Building the Kantorovich potential of six atoms on 11 sites of a diamond lattice

A finite lattice model has six atoms, at most one per site. With coordinates in units of 1/√3, the sites are A (0,1,0), B (4,1,0), C (2,3,0), D (3,0,1), E (1,2,1), F (5,2,1), G (3,4,1), H (2,1,2), J (0,3,2), K (4,3,2), L (3,2,3). The soft-core pair energy 100/(1 + r⁶/64) is rounded to w = 98, 77, 56, 30, 20, 11, 8 at squared distances r² = 1, 8/3, 11/3, 16/3, 19/3, 8, 9. The mean occupations are ρ = A 0.3, B 0.5, C 0.65, D 0.55, E 0.65, F 0.4, G 0.55, H 0.65, J 0.8, K 0.35, L 0.6. A plan is a mixture of configurations (lists of occupied sites) with these means, and V is the least mean repulsion of any plan. No quantum state with these occupations has less.

The pair energies are
   B  C  D  E  F  G  H  J  K  L
A 30 77 56 98  8 20 77 77 11 20
B    77 98 56 98 56 77 11 77 56
C       56 98 56 98 77 77 77 56
D          77 77 30 98 20 56 77
E             30 77 98 98 56 77
F                77 56  8 98 77
G                   56 56 98 77
H                      77 77 98
J                         30 56
K                            98

Given any potential u on the sites, call a configuration's repulsion minus its sum of u its net energy. If c is the lowest of the 462 net energies, averaging gives V ≥ c + Σ u_i ρ_i. Start from the Hartree potential Σ_{j≠i} w_ij ρ_j, rounded: u = A 301, B 339, C 405, D 345, E 426, F 315, G 357, H 430, J 282, K 385, L 379. The lowest is ABDGJK, with c = 726 − 301 − 339 − 345 − 357 − 282 − 385 = −1283, so V ≥ −1283 + 2179.3 = 896.3.

If every lowest configuration has at most k atoms in a set S, but ρ(S) > k, raising u on S by δ gains δ(ρ(S) − k), until a fuller configuration ties. Each step scans many sets for an S with a large gain. It lists the configurations that are lowest, then one that ties with them soonest and its present net energy.
1. S = BCDEFGHJKL has ρ = 5.7 but gets 5 from ABDGJK. CDEFJK has 6 there, at 914 − 405 − 345 − 426 − 315 − 282 − 385 = −1244, so δ = 39. Now u = (301, 378, 444, 384, 465, 354, 396, 469, 321, 424, 418), c = −1478, V ≥ 923.6.
2. S = BCFGHJL has ρ = 4.15 but gets 3 from ABDGJK, CDEFJK. ABCGHL has 5 there, at 952 − 301 − 378 − 444 − 396 − 469 − 418 = −1454, so δ = 24/2 = 12. Now u = (301, 390, 456, 384, 465, 366, 408, 481, 333, 424, 430), c = −1514, V ≥ 937.4.
3. S = ADEHJL has ρ = 3.55 but gets 3 from ABCGHL, ABDGJK, CDEFJK. ABDGJL has 4 there, at 740 − 301 − 390 − 384 − 408 − 333 − 430 = −1506, so δ = 8. Now u = (309, 390, 456, 392, 473, 366, 408, 489, 341, 424, 438), c = −1538, V ≥ 941.8.
4. S = BCDEHJL has ρ = 4.4 but gets at most 4 from ABCGHL, ABDGJK, ABDGJL, CDEFJK. BCEFJL has 5 there, at 931 − 390 − 456 − 473 − 366 − 341 − 438 = −1533, so δ = 5. Now u = (309, 395, 461, 397, 478, 366, 408, 494, 346, 424, 443), c = −1558, V ≥ 943.8.
5. S = DEHL has ρ = 2.45 but gets 2 from ABCGHL, ABDGJL, BCEFJL, CDEFJK. ABEGHL has 3 there, at 973 − 309 − 395 − 478 − 408 − 494 − 443 = −1554, so δ = 4. Now u = (309, 395, 461, 401, 482, 366, 408, 498, 346, 424, 447), c = −1566, V ≥ 945.6.
6. S = BCDEGHJKL has ρ = 5.3 but gets 5 from ABCGHL, ABDGJL, ABEGHL, BCEFJL, CDEFJK, DEFGHJ. BDEGJK has 6 there, at 896 − 395 − 401 − 482 − 408 − 346 − 424 = −1560, so δ = 6. Now u = (309, 401, 467, 407, 488, 366, 414, 504, 352, 430, 453), c = −1596, V ≥ 947.4.
7. S = ABCDEHJ has ρ = 4.1 but gets 4 from ABCGHL, ABDGJL, ABEGHL, BCEFJL, BDEGJK, CDEFJK, DEFGHJ. BCEFHJ has 5 there, at 994 − 401 − 467 − 488 − 366 − 504 − 352 = −1584, so δ = 12. Now u = (321, 413, 479, 419, 500, 366, 414, 516, 364, 430, 453), c = −1644, V ≥ 948.6.
8. S = HJKL has ρ = 2.4 but gets 2 from ABCGHL, ABDGJL, ABEGHL, BCEFHJ, BCEFJL, BDEGJK, CDEFJK, DEFGHJ. BEFHJK has 3 there, at 947 − 413 − 500 − 366 − 516 − 364 − 430 = −1642, so δ = 2. Now u = (321, 413, 479, 419, 500, 366, 414, 518, 366, 432, 455), c = −1648, V ≥ 949.4.
9. S = CDHJL has ρ = 3.25 but gets at most 3 from ABCGHL, ABDGJL, ABEGHL, BCEFHJ, BCEFJL, BDEGJK, BEFHJK, CDEFJK, CEFHJK, DEFGHJ. BCDGHJ has 4 there, at 964 − 413 − 479 − 419 − 414 − 518 − 366 = −1645, so δ = 3. Now u = (321, 413, 482, 422, 500, 366, 414, 521, 369, 432, 458), c = −1657, V ≥ 950.15.
10. S = BDEHKL has ρ = 3.3 but gets 3 from ABCGHL, ABDGJL, BCDGHJ, BCDGJL, BCEFHJ, BCEFJL, CDEFHJ, CDEFJK, CDEFJL, CDGHJK, CDGHJL, CEFHJK, CEFHJL, DEFGHJ. ABEGHL has 4 there, at 973 − 321 − 413 − 500 − 414 − 521 − 458 = −1654, so δ = 3. Now u = (321, 416, 482, 425, 503, 366, 414, 524, 369, 435, 461), c = −1666, V ≥ 951.05.

The lowest configurations can now be mixed into ρ, and such a plan attains the bound:
probability | configuration | repulsion | sum of u
0.15 | BCEJKL | 1000 | 2666
0.1 | ABCGHL | 952 | 2618
0.1 | ABDGJL | 740 | 2406
0.1 | ABEGHL | 973 | 2639
0.1 | CDEFHJ | 1003 | 2669
0.1 | CDEFJK | 914 | 2580
0.1 | CEFHJL | 1039 | 2705
0.1 | DEFGHJ | 935 | 2601
0.05 | BDGHJK | 917 | 2583
0.05 | CDGHJK | 983 | 2649
0.05 | CDGHJL | 1009 | 2675
Hence V = 0.15·1000 + 0.1·952 + 0.1·740 + 0.1·973 + 0.1·1003 + 0.1·914 + 0.1·1039 + 0.1·935 + 0.05·917 + 0.05·983 + 0.05·1009 = 951.05, which is 138.01 below the mean field, Σ_{i<j} w_ij ρ_i ρ_j ≈ 1089.06. Relative to that 138.01, the gap was 40% initially, 9.9% after step 2, 3.9% after step 5, 1.2% after step 8 and 0.65% after step 9.